Sums of squares for a spin-½ chain with XIX, XX and ZZ terms

Each site n ∈ ℤ has a spin ½, with Pauli matrices Xₙ, Yₙ, Zₙ, and

H = Σₙ [XₙXₙ₊₂ − 1.5 XₙXₙ₊₁ − 0.5 ZₙZₙ₊₁].

Bound the ground-state energy per site, e, by writing H as a constant plus squares.

Bounds are rounded outwards (lower ones down, upper ones up), but values after ≈ are rounded to the nearest. Gaps come from the printed numbers.

Term by term, e ≥ −3. Anticommuting terms do better: (−1.5X₁X₂ − 0.5Z₂Z₃)² = 2.5, which leaves X₁X₃, so e ≥ −√2.5 − 1 ≥ −2.582.

A square A†A has a nonnegative mean, and a Pauli string's lies in [−1, 1]. Write ≃ for equality once summed over translates.
A = 12 − 4X₁X₂ + 2Y₁Y₂ − 6Z₁Z₂ − 6X₂X₃ + 9X₁X₃ has A†A = 317 − 180X₁X₂ − 128Z₁Z₂ − 216X₂X₃ + 264X₁X₃ ≃ 317 − 396X₁X₂ − 128Z₁Z₂ + 264X₁X₃.
The summand of H is then ≃ (1/264) A†A − 317/264 − (1/66) Z₁Z₂, so e ≥ −317/264 − 1/66 = −107/88 ≈ −1.2159.

A better choice:
B = 9 − 4X₂X₃ − 3Z₂Z₃ − 4X₃X₄ − 2Z₃Z₄ − 3Y₁Y₃ + 2X₂X₄ + 4X₃X₅ has B†B = 155 − 88X₂X₃ − 24Y₂Y₃ − 54Z₂Z₃ − 88X₃X₄ − 16Y₃Y₄ − 36Z₃Z₄ − 32X₄X₅ − 54Y₁Y₃ + 68X₂X₄ + 12Z₂Z₄ + 72X₃X₅ − 32X₂X₅ − 12Y₁X₂Y₃X₄ + 16X₂X₃X₄X₅ ≃ 155 − 208X₁X₂ − 40Y₁Y₂ − 90Z₁Z₂ + 140X₁X₃ − 54Y₁Y₃ + 12Z₁Z₃ − 32X₁X₄ + 16X₁X₂X₃X₄ − 12Y₁X₂Y₃X₄.
C = 9 − 9X₁X₂ − 2Z₁Z₂ − 7X₂X₃ − 2Z₂Z₃ + 2X₃X₄ + 10X₁X₃ + Y₁Y₃ − X₂X₄ has C†C = 325 − 302X₁X₂ − 36Y₁Y₂ − 36Z₁Z₂ − 310X₂X₃ − 28Y₂Y₃ − 36Z₂Z₃ + 50X₃X₄ + 306X₁X₃ + 18Y₁Y₃ − 12Z₁Z₃ − 46X₂X₄ + 58X₁X₄ − 56X₁X₂X₃X₄ − 2Y₁X₂Y₃X₄ − 8Z₁Z₂X₃X₄ ≃ 325 − 562X₁X₂ − 64Y₁Y₂ − 72Z₁Z₂ + 260X₁X₃ + 18Y₁Y₃ − 12Z₁Z₃ + 58X₁X₄ − 56X₁X₂X₃X₄ − 2Y₁X₂Y₃X₄ − 8Z₁Z₂X₃X₄.
D = 6 + 2Y₁Y₂ − 2Z₁Z₂ − X₂X₃ + 2Y₂Y₃ − 2Z₂Z₃ + 3X₁X₃ + 2Y₁Y₃ + 2X₂X₄ has D†D = 70 + 2X₁X₂ + 32Y₁Y₂ − 24Z₁Z₂ − 4X₂X₃ + 28Y₂Y₃ − 20Z₂Z₃ − 4X₃X₄ + 36X₁X₃ + 32Y₁Y₃ − 4Z₁Z₃ + 24X₂X₄ + 12X₁X₂X₃X₄ + 8Y₁X₂Y₃X₄ ≃ 70 − 6X₁X₂ + 60Y₁Y₂ − 44Z₁Z₂ + 60X₁X₃ + 32Y₁Y₃ − 4Z₁Z₃ + 12X₁X₂X₃X₄ + 8Y₁X₂Y₃X₄.
E = 8 − 2Z₁Z₂ − 6X₂X₃ − Y₂Y₃ − Z₂Z₃ − 6X₃X₄ + X₁X₃ + 6X₂X₄ has E†E = 179 − 12X₁X₂ − 32Z₁Z₂ − 170X₂X₃ − 28Y₂Y₃ − 28Z₂Z₃ − 168X₃X₄ + 16X₁X₃ + 4Z₁Z₃ + 168X₂X₄ − 12X₁X₄ + 12X₁X₂X₃X₄ + 24Z₁Z₂X₃X₄ ≃ 179 − 350X₁X₂ − 28Y₁Y₂ − 60Z₁Z₂ + 184X₁X₃ + 4Z₁Z₃ − 12X₁X₄ + 12X₁X₂X₃X₄ + 24Z₁Z₂X₃X₄.
The summand of H is then ≃ 0.00243 B†B + 0.00144 C†C + 0.0033 D†D + 0.00048 E†E − 1.16157 + 0.00252 X₁X₂ + 0.0048 Y₁Y₂ − 0.00362 Z₁Z₂ − 0.00092 X₁X₃ − 0.0003 Y₁Y₃ − 0.0006 Z₁Z₃ − 0.0036 X₁X₂X₃X₄ + 0.00564 Y₁X₂Y₃X₄, so e ≥ −1.18357, after subtracting the sizes of the leftover strings.

Matrix-product states of bond dimension χ give e ≤ −1.074 (χ = 2), −1.084 (χ = 4) and −1.086 (χ = 8 to 32). From its unrounded means, the best has ⟨B†B⟩ = 19.8, ⟨C†C⟩ = 7.4, ⟨D†D⟩ = 5.9 and ⟨E†E⟩ = 4.3. With their weights these contribute 0.048 + 0.011 + 0.019 + 0.002 = 0.080 to its excess of about 0.098 over −1.18357, and the leftover strings the rest. The best product state found has −1.0000, which puts the correlation energy at about 0.0860. Gaps to −1.086 below are fractions of that.

A semidefinite program finds the best squares built from all strings, of limited length, in a window of sites, with leftover terms of H bounded by their size:

most factors | most sites spanned | window | strings | e ≥ | gap | time
1 | 1 | 4 | 13 | −1.782 | 809% | 0.02 s
1 | 1 | 12 | 37 | −1.782 | 809% | 0.02 s
2 | 2 | 4 | 40 | −1.386 | 349% | 0.02 s
2 | 2 | 10 | 112 | −1.360 | 319% | 0.06 s
2 | 3 | 6 | 100 | −1.142 | 65% | 0.05 s
3 | 3 | 4 | 112 | −1.210 | 144% | 0.04 s
3 | 3 | 6 | 208 | −1.119 | 38% | 0.2 s
2 | 3 | 10 | 184 | −1.137 | 59% | 0.2 s
3 | 3 | 8 | 304 | −1.111 | 29% | 0.6 s
3 | 3 | 12 | 496 | −1.108 | 26% | 4 s
3 | 4 | 6 | 397 | −1.116 | 35% | 0.6 s
4 | 4 | 6 | 640 | −1.116 | 35% | 3 s

So −1.108 ≤ e ≤ −1.086. The lower bound comes from the row (3, 3, 12), by a separate certificate that is not printed.

uncertified mean | best row's optimum | trial state
XₙXₙ₊₂ | −0.524 | −0.501
XₙXₙ₊₁ | 0.224 | 0.238
ZₙZₙ₊₁ | 0.496 | 0.459
YₙYₙ₊₁ | −0.377 | −0.366
YₙYₙ₊₂ | 0.186 | 0.109
ZₙZₙ₊₂ | 0.297 | 0.199
XₙXₙ₊₃ | −0.062 | −0.078
XₙXₙ₊₁Xₙ₊₂Xₙ₊₃ | 0.681 | 0.654
YₙXₙ₊₁Yₙ₊₂Xₙ₊₃ | −0.203 | −0.132